Building the Kantorovich potential of four electrons on 9 sites of a square lattice

A finite lattice model has four electrons, at most one per site. The sites are A (1,0), B (2,0), C (1,1), D (2,1), E (3,1), F (0,2), G (1,2), H (2,2), J (3,2):

    A B
    C D E
  F G H J

The gate-screened pair energy 200(1/r − 1/√(r² + 36)) is rounded to w = 167, 109, 68, 58, 41, 37, 34 at squared distances r² = 1, 2, 4, 5, 8, 9, 10. The mean occupations are ρ = A 0.6, B 0.5, C 0.5, D 0.65, E 0.75, F 0.35, G 0.25, H 0.2, J 0.2. A plan is a mixture of configurations (lists of occupied sites) with these means, and V is the least mean repulsion of any plan. No quantum state with these occupations has less.

The pair energies are
    B   C   D   E   F   G   H   J
A 167 167 109  58  58  68  58  41
B     109 167 109  41  58  68  58
C         167  68 109 167 109  58
D             167  58 109 167 109
E                  34  58 109 167
F                     167  68  37
G                         167  68
H                             167

Given any potential u on the sites, call a configuration's repulsion minus its sum of u its net energy. If c is the lowest of the 126 net energies, averaging gives V ≥ c + Σ u_i ρ_i. Start from u = 0. The lowest configuration is AEFH, so V ≥ c = 58 + 58 + 58 + 34 + 109 + 68 = 385.

If every lowest configuration has at most k electrons in a set S, but ρ(S) > k, raising u on S by δ gains δ(ρ(S) − k), until a fuller configuration ties. Each step scans many sets for an S with a large gain. It lists the configurations that are lowest, then one that ties with them soonest and its present net energy. A site written twice counts double, and is raised by 2δ.
1. S = ABCDE has ρ = 3 but gets 2 from AEFH. ABEF has 3 there, at 467, so δ = 82. Now u = (82, 82, 82, 82, 82, 0, 0, 0, 0), c = 221, V ≥ 467.
2. S = CDGH has ρ = 1.6 but gets at most 1 from ABEF, AEFH. ACEH has 2 there, at 569 − 82 − 82 − 82 = 323, so δ = 102. Now u = (82, 82, 184, 184, 82, 0, 102, 102, 0), c = 119, V ≥ 528.2.
3. S = ABCD has ρ = 2.25 but gets at most 2 from ACEH, ADEG, AEFH, BCEG. ACDJ has 3 there, at 651 − 82 − 184 − 184 = 201, so δ = 82. Now u = (164, 164, 266, 266, 82, 0, 102, 102, 0), c = −45, V ≥ 548.7.
4. S = ABDEFHJ has ρ = 3.25 but gets at most 3 from ACDJ, ACEH, ADEG, BCDF, BCEG. ADEF has 4 there, at 484 − 164 − 266 − 82 = −28, so δ = 17. Now u = (181, 181, 266, 283, 99, 17, 102, 119, 17), c = −96, V ≥ 552.95.
5. S = AB has ρ = 1.1 but gets 1 from ACDJ, ACEH, ADEF, ADEG, BCDF. ABCH has 2 there, at 678 − 181 − 181 − 266 − 119 = −69, so δ = 27. Now u = (208, 208, 266, 283, 99, 17, 102, 119, 17), c = −123, V ≥ 555.65.
6. S = BDEJ has ρ = 2.1 but gets at most 2 from ABCH, ABDG, ACDJ, ACEH, ADEF, ADEG, BCDF. BCDJ has 3 there, at 668 − 208 − 266 − 283 − 17 = −106, so δ = 17. Now u = (208, 225, 266, 300, 116, 17, 102, 119, 34), c = −157, V ≥ 557.35.
7. S = ABCE has ρ = 2.35 but gets 2 from ABDG, ACDJ, ADEF, ADEG, BCDF, BCDJ. ACDE has 3 there, at 736 − 208 − 266 − 300 − 116 = −154, so δ = 3. Now u = (211, 228, 269, 300, 119, 17, 102, 119, 34), c = −163, V ≥ 558.4.
8. S = ABEJ has ρ = 2.05 but gets at most 2 from ABDG, ACDE, ACDJ, ADEF, ADEG, BCDF, BCDJ, BCEF, BCEH. ABCE has 3 there, at 678 − 211 − 228 − 269 − 119 = −149, so δ = 14. Now u = (225, 242, 269, 300, 133, 17, 102, 119, 48), c = −191, V ≥ 559.1.
9. S = ABEFGHJJ has ρ = 3.05 but gets at most 3 from ABCE, ABDG, ACDE, ACDJ, ADEF, ADEG, BCDJ, BCEF, BCEH. ABCJ has 4 there, at 600 − 225 − 242 − 269 − 48 = −184, so δ = 7. Now u = (232, 249, 269, 300, 140, 24, 109, 126, 62), c = −212, V ≥ 559.45.

The lowest configurations can now be mixed into ρ, and such a plan attains the bound:
probability | configuration | repulsion | sum of u
0.25 | ADEF | 109 + 58 + 58 + 167 + 58 + 34 = 484 | 696
0.2 | ADEG | 109 + 58 + 68 + 167 + 109 + 58 = 569 | 781
0.2 | BCEH | 109 + 109 + 68 + 68 + 109 + 109 = 572 | 784
0.1 | BCDJ | 109 + 167 + 58 + 167 + 58 + 109 = 668 | 880
0.1 | BCEF | 109 + 109 + 41 + 68 + 109 + 34 = 470 | 682
0.05 | ABCJ | 167 + 167 + 41 + 109 + 58 + 58 = 600 | 812
0.05 | ABDG | 167 + 109 + 68 + 167 + 58 + 109 = 678 | 890
0.05 | ACDJ | 167 + 109 + 41 + 167 + 58 + 109 = 651 | 863
Hence V = 0.25·484 + 0.2·569 + 0.2·572 + 0.1·668 + 0.1·470 + 0.05·600 + 0.05·678 + 0.05·651 = 559.45, which is 179.26 below the mean field, Σ_{i<j} w_ij ρ_i ρ_j ≈ 738.71. Relative to that 179.26, the gap was 97% initially, 17% after step 2, 2.1% after step 5, 0.59% after step 7 and 0.20% after step 8.